Stability against breakup of charges (−2, +3, −1, −1) of masses (5, 3, 1, 1)

Four point charges move in continuous three-dimensional space, with H = Σ pᵢ²/2mᵢ + Σᵢ<ⱼ qᵢqⱼ/rᵢⱼ and ħ = 1. Particles 1 to 4 have charges −2, +3, −1, −1 and masses 5, 3, 1, 1. E is the bottom of the spectrum, at zero total momentum, with identical particles symmetric in space. Labels such as 12 name groups of particles. Is there a bound state, and by how much?

All bounds are rounded outwards (lower ones down, upper ones up). Percentages come from the printed numbers and, except the first trial function's, are rounded down.

By the HVZ theorem the continuum starts at the lowest breakup into two fragments. A trial energy proves binding only against lower bounds on those. A fragment with no attraction counts as 0, and a pair with attraction −g/r and ν = 1/mᵢ + 1/mⱼ has −g²/(2ν). Triples are bounded below by a verified local energy (Barta) or by their pairs. Upper bounds come from Gaussians or from their own breakups. Rounded outwards:
12: g = 6, ν = 8/15, energy −33.75
23, 24: g = 3, ν = 4/3, energy −3.375
123, 124: [−34.260, −34.198], at least 1.3% below its pair 12
234: [−5.475, −5.464], at least 61% below its pair 23

The breakups, up to symmetry, are:
fragments | their charges | energy
123 + 4 | 0, −1 | [−34.260, −34.198]
12 + 34 | +1, −2 | −33.75
234 + 1 | +1, −2 | [−5.475, −5.464]
13 + 24 | −3, +2 | −3.375
134 + 2 | −4, +3 | 0
The lowest is 123 + 4.

A first trial function is exp(−Σ aᵢⱼrᵢⱼ²), with a₁₂ = 36, a₂₃ = a₂₄ = 0.068 and the rest zero. Its kinetic energy is (3/2)Σaν ≈ (3/2)(36 × 8/15 + 2 × 0.068 × 4/3) ≈ 29.1. Each ⟨1/r⟩ is √(8/(πΩ)), where Ω is the pair's resistance in a network of conductances aᵢⱼ: Ω₁₂ = 0.02778, Ω₁₃ = Ω₁₄ = 14.73, Ω₂₃ = Ω₂₄ = 14.71, Ω₃₄ = 29.41. The potential energy is −6 × 9.574 + 4 × 0.4158 − 6 × 0.4161 + 0.2943 ≈ −58.0. The total, about −28.9, is 16% short of −34.260.

Sums of such Gaussians, symmetrized and with every aᵢⱼ locally optimized as a random search adds terms, under a growing cap on their widths, give in ball arithmetic the upper bounds U. Margins are relative, and rounded down.
Gaussians | U | margin below −34.260 | below −34.198 (no proof) | seconds
1 | −29.0 | −15.4% | −15.2% | 0.03
3 | −33.9 | −1.06% | −0.872% | 0.1
8 | −34.1 | −0.468% | −0.287% | 0.3
20 | −34.208 | −0.152% | 0.0292% | 1.1
60 | −34.220 | −0.117% | 0.0643% | 2.4
200 | −34.221 | −0.114% | 0.0672% | 11

The best U is 0.023 below the fragments' own upper bound, but two upper bounds prove nothing. Binding stays unproved until 123 + 4 can be shown to lie above −34.221. A separate splitting of H into triples gives E ≥ −34.33, so the binding energy is at most 0.132.

In the last trial state (⟨1/r⟩ is rounded so as to raise the energy, and ⟨r⟩ is uncertified):
pairs | qᵢqⱼ | ⟨1/r⟩ | ⟨r⟩ | ⟨r⟩ of the pair alone
12 | −6 | 11.246 | 0.133 | 0.133
13, 14 | +2 | 0.60526 | 3.11 | –
23, 24 | −3 | 0.60932 | 3.11 | 0.667
34 | +1 | 0.27376 | 5.02 | –